Raising a 2-RDM bound without knowing the answer: 6 electrons in 6 orbitals of the cation C=[NH+]CCC with its C1–N bond stretched to 2.65 Å

The cation C₄H₁₀N⁺ (SMILES C=[NH+]CCC, with its heavy atoms numbered from the left), with its C1–N bond stretched from 1.26 to 2.65 Å. Bond lengths in Å: C1–H6 1.08. We keep 6 electrons in 6 localized RHF/6-31G orbitals, and freeze the other 34. Filled in the mean field: 1 = σ(C1–H6), 2 = σ(C1–N), 3 = p(N). Empty: 4 = p(C1), 5 = σ*(C1–N), 6 = σ*(C1–H6).

H = Σ h_pq E_pq + ½ Σ (pq|rs)(E_pq E_rs − δ_qr E_ps), where E_pq = a_p†a_q + b_p†b_q, and a and b annihilate up and down electrons. Our bounds are for this finite model, defined by these rounded integrals, with h_pq = h_qp, (pq|rs) = (qp|rs) = (rs|pq) and all others zero. Repulsion integrals under 4 were replaced by their mean field. All energies are in millihartree.
h11 = −2753, h22 = −2565, h33 = −2262, h44 = −2376, h55 = −2315, h66 = −1826, h12 = −164, h15 = −37, h16 = −202, h23 = 1, h25 = −33, h26 = −51, h34 = −7, h56 = −14
(11|11) = 696, (11|22) = 389, (11|33) = 174, (11|44) = 503, (11|55) = 248, (11|66) = 639, (22|22) = 531, (22|33) = 296, (22|44) = 471, (22|55) = 383, (22|66) = 381, (33|33) = 678, (33|44) = 193, (33|55) = 559, (33|66) = 168, (44|44) = 607, (44|55) = 281, (44|66) = 475, (55|55) = 598, (55|66) = 240, (66|66) = 643
(12|12) = 21, (14|14) = 43, (15|15) = 13, (16|16) = 158, (23|23) = 7, (24|24) = 55, (25|25) = 113, (26|26) = 22, (35|35) = 30, (45|45) = 10, (46|46) = 27, (56|56) = 7
(11|12) = 42, (11|15) = −35, (11|16) = 6, (11|25) = 99, (11|26) = 36, (11|34) = 12, (22|12) = 18, (22|15) = 6, (22|16) = 90, (22|25) = 93, (22|34) = 7, (22|56) = −6, (33|12) = −15, (33|15) = 39, (33|16) = 17, (33|25) = −133, (33|26) = −5, (33|34) = −26, (44|12) = 30, (44|15) = −20, (44|16) = 115, (44|25) = 127, (44|26) = 14, (44|34) = 15, (44|56) = −12, (55|12) = −9, (55|15) = 35, (55|16) = 41, (55|25) = −99, (55|26) = −4, (55|34) = −16, (66|12) = 32, (66|15) = −33, (66|16) = −33, (66|25) = 99, (66|26) = 29, (66|34) = 11, (66|56) = 4
(12|15) = 6, (12|16) = 10, (12|25) = 16, (12|26) = 19, (12|56) = 8, (14|24) = 27, (14|45) = 6, (14|46) = 30, (15|25) = −18, (15|26) = 6, (15|56) = 6, (16|25) = 35, (16|56) = −14, (23|24) = 4, (23|35) = −13, (24|45) = 22, (24|46) = 19, (25|26) = 4, (25|34) = 12, (25|56) = −4, (26|56) = 10, (45|46) = 5

We want a good lower bound on the energy E of the lowest singlet, and will compare with a trial state only at the end. The variational 2-RDM (two-electron reduced density matrix) lower bound, or bootstrap, is a semidefinite program. Its unknowns are the one- and two-body moments (expectation values), and it minimizes ⟨H⟩ under conditions that the true state meets. The moments that it finds, the minimizer, need not be those of any state. They can be taken real, and averaged over spin rotations. We start with the sum rules ⟨N⟩ = 6, ⟨E_pq N⟩ = 6⟨E_pq⟩ and ⟨S²⟩ = 0, and with ⟨O†O⟩ ≥ 0 for every O that removes two electrons (the P condition), adds two (Q) or moves one (G). At each step we try further conditions, going on to larger ones, up to a limit, if none gains much. We shortlist them by their results, and from that list keep the cheapest that gains at least half as much as the best.

For orbital 1, say, α1 = a1†a1, β1 = b1†b1, α1′ = 1 − α1, n1 = E11, m1 = 2 − n1, S1 is its spin, and z1, s1 and d1 project on zero, single and double occupation. Numbers are computed in floating point unless they are called proved. Proved bounds are rounded outwards. Unproved energies and gains can be off by 1 in their last digit, as we round them so that they add up. Working uses the printed numbers, an expectation value given without working uses the unrounded moments, and a 0 may be a small number rounded.

Step 1. P, Q and G give −9985.549. We show a few of the moments, rounded, in units of 10⁻⁴.
moment | meaning | minimizer
m3 | holes in p(N) | 7808
n4 | electrons in p(C1) | 7651
n5 | electrons in σ*(C1–N) | 5179
m3n4 | holes in p(N) times electrons in p(C1) | 7818
m2n5 | holes in σ(C1–N) times electrons in σ*(C1–N) | 5459
m3n5 | holes in p(N) times electrons in σ*(C1–N) | 5111
S3·S4 | spin correlation of p(N) and p(C1) | −5442
S2·S5 | spin correlation of σ(C1–N) and σ*(C1–N) | −2583
S2·S3 | spin correlation of σ(C1–N) and p(N) | −1177
E52 | an electron from σ(C1–N) to σ*(C1–N) | −4837
E52E43 | electrons from σ(C1–N) to σ*(C1–N) and from p(N) to p(C1) | −4733
E43 | an electron from p(N) to p(C1) | 3739

Erdahl's T1 condition is ⟨O†O + OO†⟩ ≥ 0 for any sum O of products of three annihilators. The three-body terms cancel. T2 is like T1, but for products of a creator followed by two annihilators. The negative eigenvalues of the whole T1 matrix, over spin orbitals, add up to −5606 in those units, with most weight on products of the orbitals 235 (12%), 146 (9%), 245 (7%) and 345 (7%). Those of T2 add up to −23754, led by 4†25 (5%), 5†34 (4%), 3†25 (4%) and 2†34 (3%).

To find the numbered tests, we scan thousands of simple inequalities at the minimizer, and pick a few that it breaks, favouring short ones with a large estimated gain.

(1) X = m3 + n6 − m1 takes integer values, so X² ≥ X.
⟨X⟩ = ⟨m3 + n6 − m1⟩ = 7808 + 285 − 817 = 7276
⟨X²⟩ = ⟨m1 + m3 + n6 + 2 z1 + 2 z3 + 2 d6 − 2 m1m3 − 2 m1n6 + 2 m3n6⟩ = 817 + 7808 + 285 + 2(137) + 2(62) + 2(126) − 2(879) − 2(544) + 2(170) = 7054
⟨½X(X − 1)⟩ = ½(7054) − ½(7276) = −111, which is impossible.

(2) The spin of σ*(C1–H6) can't pair fully with p(N) and p(C1) at once. They have spin j ≤ 1, and its product with a spin ½ is at least −(j + 1)/2. So S6·(S3 + S4) ≥ −s6.
⟨s6 + S3·S6 + S4·S6⟩ = 33 + (−17) + (−57) = −41, which is impossible.

T2′ extends T2 by letting each of its two squares add its own single annihilators, on any of the same orbitals, to O. Braces limit O to some orbitals. Three sets in braces give the orbitals for each of O's three factors. We can ask that a few orbitals have a positive reduced density matrix, with only the electron numbers and spins that the other orbitals can complete. Its higher moments are new unknowns, shared with any other condition on those orbitals.
A condition's cost is its number of Lagrange multipliers: one for an equation or inequality, and r(r + 1)/2 for each spin block with r rows, which makes 2034 for P, Q and G. Its least eigenvalue is that of its matrix at the current minimizer, in the moments' units, with a row for each distinct product of operators. Its gain is the rise in the bound when we add it and solve again. A density matrix has a row for each allowed state. Higher moments are chosen to make the least eigenvalue as large as possible, even where kept conditions share them.
To search for good orbitals for a type of condition, we estimate the gains of many choices, solve with up to three of the most promising, and list the best. Other candidates may just take the orbitals of a numbered test. In all we solve with 15 conditions, and list 8.
condition | cost | least eigenvalue | gain
(1) alone | 1 | – | 0.246
density matrix of {2,6} | 15 | −14 | 0.149
T2′ on {4}†{2,5}{2,5} | 56 | −78 | 0.105
(1) for every choice of orbitals | 60 | – | 0.246
(2) for every choice of orbitals | 60 | – | 0.223
T2 on {1,2,5,6}†{3,4}{3,4} | 146 | −248 | 0.870
T1 on {1,5}{3,4}{1,2,5} | 157 | −235 | 2.523
T1 on {1,2,5,6} | 220 | −96 | 2.208
We keep T1 on {1,5}{3,4}{1,2,5}, and the bound rises to −9983.026.

Step 2. From here on we mostly pick moments that have changed a lot, or that a test below depends on.
moment | meaning | last minimizer | minimizer
d5 | σ*(C1–N) doubly occupied | 577 | 291
m3n4 | holes in p(N) times electrons in p(C1) | 7818 | 8085
S3·S6 | spin correlation of p(N) and σ*(C1–H6) | −17 | −64
S4·S5 | spin correlation of p(C1) and σ*(C1–N) | −1117 | −1334
E52 | an electron from σ(C1–N) to σ*(C1–N) | −4837 | −5057

The negative eigenvalues of T1 add up to −3445, led by 156 (8%), 146 (8%), 255 (7%) and 334 (6%). Those of T2 add up to −15938, led by 5†34 (4%), 4†25 (4%), 3†25 (3%) and 3†16 (3%).

(3) W = S3·S6 − S2·S6 vanishes unless σ*(C1–H6) has an unpaired electron. If only orbital 3 has one too, W ≥ −¾, and if only 2 has, W ≥ −¼. If both have, W is 0 in the quartet and ±½√3 in the doublets. So, rounding down, W ≥ −⅞ s6.
⟨⅞ s6 + S3·S6 − S2·S6⟩ = ⅞(43) + (−64) − 31 ≈ −57, which is impossible.

(4) X = α1′ + α3′ + β3′ − α4 − β4 takes integer values, so X(X − 1) ≥ 0.
⟨½X(X − 1)⟩ = ⟨α4 + β4 + α1′α3′ + α1′β3′ − α1′α4 − α1′β4 + α3′β3′ − α3′α4 − β3′α4 − α3′β4 − β3′β4 + α4β4⟩ = 3990 + 3990 + 185 + 229 − 209 − 261 + 33 − 3856 − 187 − 187 − 3856 + 43 = −86, which is impossible.

We solve with 16 conditions, and list 8.
condition | cost | least eigenvalue | gain
(4) alone | 1 | – | 0.183
density matrix of {1,3,4} | 105 | −2.7 | 0.211
density matrix of {2,3,5} | 105 | −11 | 6.246
(3) for every choice of orbitals | 120 | – | 0.071
T1 on {1,2}{1,6}{2,5,6} | 130 | −58 | 1.059
T1 on {1,2,5,6} | 220 | −66 | 1.524
T2 on {1,5,6}†{3,4}{3,4,6} | 345 | −73 | 0.388
T2′ on {1,2,3,4}†{3,5}{3,5} | 361 | −68 | 1.083
We keep the density matrix of {2,3,5}, and the bound rises to −9976.780.

Step 3. The unit is now 10⁻³.
moment | meaning | last minimizer | minimizer
m2 | holes in σ(C1–N) | 472 | 443
m3 | holes in p(N) | 807 | 838
n4 | electrons in p(C1) | 798 | 833
E43 | an electron from p(N) to p(C1) | 398 | 377
E21m3 | an electron from σ(C1–H6) to σ(C1–N), times holes in p(N) | 139 | 126

The negative eigenvalues of T1 add up to −310, led by 156 (9%), 334 (8%), 146 (7%) and 126 (7%). Those of T2 add up to −1437, led by 4†25 (4%), 3†25 (4%), 3†16 (3%) and 5†34 (3%).

(5) This tests the amplitude for moving an electron from σ(C1–H6) to σ(C1–N) with the T2 operators u = b3†a1a6, v = b3†a2a6 and w = b2†a4a6, writing (u,v) for ⟨u†v + vu†⟩.
(u,u) = ⟨α1β3′α6 + α1′β3α6′⟩ = ⟨α1′ − α1′β3′ − α1′α6 + β3′α6⟩ = 41 − 23 − 14 + 5 = 9
(v,v) = ⟨α2β3′α6 + α2′β3α6′⟩ = ⟨α2′ − α2′β3′ − α2′α6 + β3′α6⟩ = 221 − 150 − 7 + 5 = 69
(w,w) = ⟨β2′α4α6 + β2α4′α6′⟩ = ⟨1 − β2′ − α4 − α6 + β2′α4 + β2′α6 + α4α6⟩ = 1000 − 221 − 417 − 15 + 135 + 9 + 7 = 498
(u,v) = ⟨−a2†a1 + a2†a1β3′ + a2†a1α6⟩ = −69 + 42 + (−1) = −28
(u,w) = ⟨−a4†b3†b2a1⟩ = −25
(v,w) = ⟨−a4†b3†b2a2⟩ = −8
For O = 19u + 7v + w, (O,O) = 361(9) + 49(69) + 498 + 266(−28) + 38(−25) + 14(−8) = −1382, which is impossible.

We solve with 15 conditions, and list 7.
condition | cost | least eigenvalue | gain
(5) with any coefficients | 6 | −3.6 | 0.110
T2 on {2,3}†{6}{1,2,4} | 99 | −3.6 | 0.110
T1 on {1,2,5,6} | 220 | −7.7 | 1.769
T2′ on {1,6}†{2,4,6}{1,2,4,6} | 819 | −4.3 | 0.594
density matrix of {1,2,5,6} | 860 | −0.28 | 4.284
T1 on {1,2,4,5,6} | 875 | −9.3 | 4.529
T2 on {1,2,4,5,6}†{3,4}{3,4,6} | 940 | −6.9 | 0.232
We keep the density matrix of {1,2,5,6}, and the bound rises to −9972.496.

Step 4. The unit is now 10⁻⁴.
moment | meaning | last minimizer | minimizer
m3n4 | holes in p(N) times electrons in p(C1) | 8391 | 8541
S2·S6 | spin correlation of σ(C1–N) and σ*(C1–H6) | 32 | −11
S3·S4 | spin correlation of p(N) and p(C1) | −5681 | −5835
S3·S6 | spin correlation of p(N) and σ*(C1–H6) | −41 | −2
E52 | an electron from σ(C1–N) to σ*(C1–N) | −5205 | −5271

The negative eigenvalues of T1 add up to −2260, led by 146 (8%), 334 (8%), 344 (7%) and 255 (6%). Those of T2 add up to −10322, led by 4†25 (5%), 5†34 (4%), 3†25 (4%) and 2†34 (4%).

(6) This tests the amplitude for moving two electrons from p(N) and p(C1) to σ(C1–N) and σ*(C1–N) with the T2 operators u = b5†a3a4, v = b4†a3a5, w = b5†a2a5 and x = b3†a4a5.
(u,u) = ⟨α3α4β5′ + α3′α4′β5⟩ = ⟨α4 − α3′α4 + α3′β5 − α4β5⟩ = 14
(v,v) = ⟨α3β4′α5 + α3′β4α5′⟩ = ⟨α5 + α3′β4 − α3′α5 − β4α5⟩ = 164
(w,w) = ⟨α2α5β5′ + α2′α5′β5⟩ = ⟨α5 − α2′α5 + α2′β5 − α5β5⟩ = 552
(x,x) = ⟨β3′α4α5 + β3α4′α5′⟩ = ⟨1 − β3′ − α4 − α5 + β3′α4 + β3′α5 + α4α5⟩ = 1397
(u,v) = ⟨−a5†b5†b4a4⟩ = −37
(u,w) = ⟨a2†a5†a4a3⟩ = 91
(u,x) = ⟨a5†b5†b3a3⟩ = −127
(v,w) = ⟨−a3†b5†b4a2⟩ = 145
(v,x) = ⟨−a4†b4†b3a3⟩ = 123
(w,x) = ⟨−a4†b5†b3a2⟩ = 519
For O = 6u + 2v − 2w + x, (O,O) = 36(14) + 4(164) + 4(552) + 1397 + 24(−37) − 24(91) + 12(−127) − 8(145) + 4(123) − 4(519) = −2575, which is impossible.

We solve with 14 conditions, and list 6.
condition | cost | least eigenvalue | gain
(6) with any coefficients | 10 | −59 | 0.105
T2′ on {1,2,4,5}†{3,4}{3,4} | 361 | −71 | 0.312
T1 on {3,4}{1,2,6}{1,5,6} | 484 | −70 | 1.469
density matrix of {2,3,4,5} | 860 | −6.8 | 3.652
T1 on {1,2,4,5,6} | 875 | −54 | 1.349
T2 on {1,2,3,4,6}†{3}{1,2,3,4,5} | 1245 | −62 | 0.473
We keep the density matrix of {2,3,4,5}, and the bound rises to −9968.844.

Step 5.
moment | meaning | last minimizer | minimizer
m2m3 | holes in σ(C1–N) times holes in p(N) | 4237 | 4319
S2·S3 | spin correlation of σ(C1–N) and p(N) | −1351 | −1469
S4·S5 | spin correlation of p(C1) and σ*(C1–N) | −1417 | −1537
E52 | an electron from σ(C1–N) to σ*(C1–N) | −5271 | −5259
E21m3 | an electron from σ(C1–H6) to σ(C1–N), times holes in p(N) | 1285 | 1190

The negative eigenvalues of T1 add up to −1273, led by 146 (13%), 126 (10%), 345 (8%) and 136 (6%). Those of T2 add up to −5114, led by 3†16 (5%), 4†34 (4%), 4†16 (4%) and 1†14 (3%).

(7) This tests the amplitude for moving an electron from σ(C1–H6) to σ(C1–N) with the T2 operators u = b1†a3b3, v = b2†a3b3, w = b5†a3b3 and x = a4†a1a3.
(u,u) = ⟨β1′α3β3 + β1α3′β3′⟩ = ⟨β1′ − β1′α3′ − β1′β3′ + α3′β3′⟩ = 34
(v,v) = ⟨β2′α3β3 + β2α3′β3′⟩ = ⟨β2′ − β2′α3′ − β2′β3′ + α3′β3′⟩ = 118
(w,w) = ⟨α3β3β5′ + α3′β3′β5⟩ = ⟨1 − α3′ − β3′ − β5 + α3′β3′ + α3′β5 + β3′β5⟩ = 1285
(x,x) = ⟨α1α3α4′ + α1′α3′α4⟩ = ⟨1 − α1′ − α3′ − α4 + α1′α3′ + α1′α4 + α3′α4⟩ = 5418
(u,v) = ⟨−b2†b1 + b2†b1α3′ + b2†b1β3′⟩ = −76
(u,w) = ⟨−b5†b1 + b5†b1α3′ + b5†b1β3′⟩ = 11
(u,x) = ⟨−a4†b3†b1a1⟩ = −113
(v,w) = ⟨−b5†b2 + b5†b2α3′ + b5†b2β3′⟩ = 194
(v,x) = ⟨−a4†b3†b2a1⟩ = −189
(w,x) = ⟨−a1†b5†b3a4⟩ = −17
For O = 17u + 13v − 2w + x, (O,O) = 289(34) + 169(118) + 4(1285) + 5418 + 442(−76) − 68(11) + 34(−113) − 52(194) + 26(−189) − 4(−17) = −12790, which is impossible.

We solve with 14 conditions, and list 8.
condition | cost | least eigenvalue | gain
(7) with any coefficients | 10 | −28 | 0.109
T2 on {1,2,5}†{3,4}{3,4} | 84 | −44 | 0.239
T2 on {1,2,4,5}†{3}{1,3} | 88 | −29 | 0.115
T1 on {1,2,4,6} | 220 | −43 | 0.712
T1 on {4}{1,3,4,6}{1,2,3,5,6} | 396 | −54 | 1.109
T1 on {3,4}{1,2,6}{1,5,6} | 484 | −72 | 1.504
density matrix of {1,2,3,5} | 860 | −1.3 | 2.494
T2′ on {1,2,4,5}†{2,3,4}{2,3,4} | 1159 | −58 | 0.417
We keep T1 on {3,4}{1,2,6}{1,5,6}, and the bound rises to −9967.340.

We stop here, at our limit of five steps.

How much is still missing? The bound has risen by 18.209, while the sum of T2's negative eigenvalues, in units of 10⁻³, has gone from −2375 to −399. But that sum can't see what T2 itself misses, so a small one doesn't mean a small gap. To know, we need an upper bound.
A configuration lists the number of electrons in each orbital. The upper bound comes from a trial state, here the lowest singlet eigenvector, at −9963.793. Its main configurations, with their weights rounded down, are 211110 42.9%, 221100 40.4%, 222000 8.8%, 121110 4.6%, 212010 0.84%, 011112 0.35%. So the gap was 21.756 and is now 3.547, with 84% of it closed.

These five additions cost 2466. Leaving out each addition in turn would lose 0.000, 0.000, 4.357, 3.687 and 1.504. So T1 on {1,5}{3,4}{1,2,5}, for one, could now be dropped. For comparison, P, Q and G would leave 12.614 with all of T1 at a cost of 2695, or 6.895 with all of T2′ at a cost of 30201.

For the conditions that we kept, the Lagrange multipliers write H as a constant plus terms with nonnegative expectation values (a sum-of-squares certificate, too long to print). Rounding them and the trial state, checking in exact arithmetic and rounding the result outwards proves −9967.341 ≤ E ≤ −9963.793.
Evaluating the certificate in the trial state shows where the remaining gap is, rounded so as to add up: 0.150 in P, 0.219 in Q, 1.314 in G, 0.085 in the density matrix of {2,3,5}, 0.519 in the density matrix of {1,2,5,6}, 0.730 in the density matrix of {2,3,4,5} and 0.530 in T1 on {3,4}{1,2,6}{1,5,6}. The other condition has under 0.001.